The dipole moment μ_z of 2-nitrophenol from energy bounds alone

2-Nitrophenol, C₆H₅NO₃, has the SMILES Oc1ccccc1[N+](=O)[O-], whose order numbers its heavy atoms. It is held planar, with these (y, z) in Å: O1 (2.25, 0.74), C2 (1.08, 0.10), C3 (1.09, −1.31), C4 (−0.09, −2.03), C5 (−1.34, −1.38), C6 (−1.38, 0), C7 (−0.19, 0.74), N8 (−0.28, 2.19), O9 (0.78, 2.85), O10 (−1.39, 2.71), H on O1 (2.05, 1.70). The other hydrogens lie on the outer bisectors, with C–H = 1.09 Å. Ĥ is the Coulomb Hamiltonian of 10 of its 12 valence π electrons (62 electrons in all are frozen) in 8 orbitals: π₂² π₃² π₄² π₅² π₆² of Hartree–Fock (RHF) in 6-31G, and the lowest 3 of the 4 virtual π combinations closest to the STO-3G space. Its rounded integrals define a finite-basis problem, not the continuum one. Energies are in mEh, with totals counted from E(RHF) = −508.797 Eh. The Fock levels are π₂ −618 (55% on O1), π₃ −517 (23% on O1), π₄ −469 (52% on O9), π₅ −392 (30% on C7), π₆ −350 (30% on C5), π₇ 66 (32% on N8), π₈ 198 (28% on C2) and π₉ 207 (28% on C4). Percentages are uncertified weights of orbitals on atoms and, below, of vectors in excitations i → a of the RHF determinant (only the largest are listed).

ψ is the lowest of 1176 ¹A′ states (in Cs), and A is the dipole moment μ_z, Σqz over all charges q, about the centre of nuclear charge (in D). Operators are projected on these states. Enclose ⟨A⟩ in ψ from the concavity of the lowest energy of Ĥ + λA, using a sharp floor under the second level and these trial states, found anew at each λ in fixed orbitals: configuration interaction truncated by excitation rank. Bounds are rounded outwards. Widths are taken from the printed bounds; other table entries, intermediate steps and diagnostics use unrounded values.

As exceptions, the worked example's bounds on ⟨A⟩, its δ, each λ* and ratios quoted in the text come from the printed numbers. The Ritz bound U is rounded up, and Temple's L down.

Shell by shell, RHF gives −11.168 (frozen electrons) + 2×0.244 (π₂) + 2×3.804 (π₃) − 2×10.468 (π₄) + 2×4.892 (π₅) + 2×4.747 (π₆) ≈ −4.73. A's spectrum lies between A₋ = −51 and A₊ = 43.3. With ψ as a trial state, the lowest ¹A′ level of Ĥ + λ(A + 4.7) obeys E₀(λ) ≤ E₀(0) + λ(⟨A⟩ + 4.7). So ⟨A⟩ is enclosed by a Ritz bound U ≥ E₀(0) and Temple's L = E − σ²/(β − E) ≤ E₀(±λ), where E and σ are a trial state's mean energy and spread. β is the second level (at λ = 0, 75% π₆ → π₇) rounded down, and is proved by an untimed Cholesky factorization after lifting the lowest state. λ is in mEh per D.

CISDT (466 functions) has U = −67.1. At λ = 10, L = −76.83 − 62.440²/(80 + 76.83) ≈ −101.7, so ⟨A⟩ ≥ −4.7 + (−101.7 + 67.1)/10 ≈ −8.2. At λ = −10, L = −86.29 − 72.455²/(174 + 86.29) ≈ −106.5, so ⟨A⟩ ≤ −4.7 + (−67.1 + 106.5)/10 ≈ −0.7.
λ | E | σ | β | L | ⟨A⟩
−50 | −497.0 | 46.1 | −463 | −559.6 | ≤ 5.2
−20 | −127.2 | 68.9 | 77 | −150.4 | ≤ −0.5
−10 | −86.3 | 72.5 | 174 | −106.5 | ≤ −0.7
−5 | −73.8 | 72.8 | 179 | −94.8 | ≤ 0.9
−2 | −69.1 | 72.3 | 173 | −90.7 | ≤ 7.1
0 | −67.2 | 71.6 | 165 | −89.3 | –
2 | −66.4 | 70.5 | 153 | −89.1 | ≥ −15.7
5 | −67.6 | 68.2 | 130 | −91.2 | ≥ −9.6
10 | −76.8 | 62.4 | 80 | −101.7 | ≥ −8.2
20 | −136.3 | 47.0 | −49 | −161.6 | ≥ −9.5
50 | −682.4 | 63.2 | −612 | −739.2 | ≥ −18.2

Summed over excited states, the uncertified curvature −E₀″(0) is χ = 2×2.20²/236 (75% π₆ → π₇) + 2×3.61²/272 (73% π₅ → π₇) + 2×1.82²/354 (41% π₃ → π₇) + 2×3.23²/418 (25% π₅ → π₉) + … ≈ 0.268. If the uncertainty δ = U − L(0) = 22.2 and χ stayed constant, ±λ would give a width of 2δ/λ + χλ, which is least, 6.9, at λ* = √(44.4/0.268) ≈ 13. Of the actual 7.5, rounding aside, about 52% comes from the errors of L, 38% from curvature and the rest from the error of U.

For each trial space, trying round λ in a range set by λ*, the excitation gap and A's spread, and with the width in units of 0.752, the distance from RHF's −4.730 to the uncertified true −3.978:
trial | dimension | ms each | δ | λ* | best λ tried | lower | upper | width
RHF | 1 | <0.1 | 330 | 50 | ±10 | A₋ | 30 | 110
CISD | 136 | 1 | 28 | 14 | ±10 | −10 | 1 | 15
CISDT | 466 | 10 | 22 | 13 | ±10 | −8.2 | −0.7 | 10
CISDTQ | 901 | 68 | 0.93 | 2.6 | ±2 | −4.8 | −3.2 | 2.1
CISDTQ5 | 1126 | 130 | 0.40 | 1.7 | ±2 | −4.46 | −3.52 | 1.2

From CISDT to CISDTQ5, δ shrinks 55-fold and the width 8.0-fold. The RHF value, −4.7303, is first excluded by CISDTQ5, and that proves that correlation in this space raises ⟨A⟩ by 0.27 to 1.22 D. ⟨A⟩ is negative, as CISDT is the first to prove. Of the uncertified shift, 0.752, changes of occupation (chiefly π₄ −0.090, π₆ −0.048, π₇ +0.100, π₈ +0.050 and π₉ +0.048) supply 0.321. The other 0.431 is off-diagonal, A_pq times the density matrix, with its largest terms from π₅–π₇ (2×3.61×0.0692 ≈ 0.50), π₆–π₈ (2×3.28×(−0.0226) ≈ −0.15) and π₇–π₉ (2×6.06×(−0.00961) ≈ −0.12).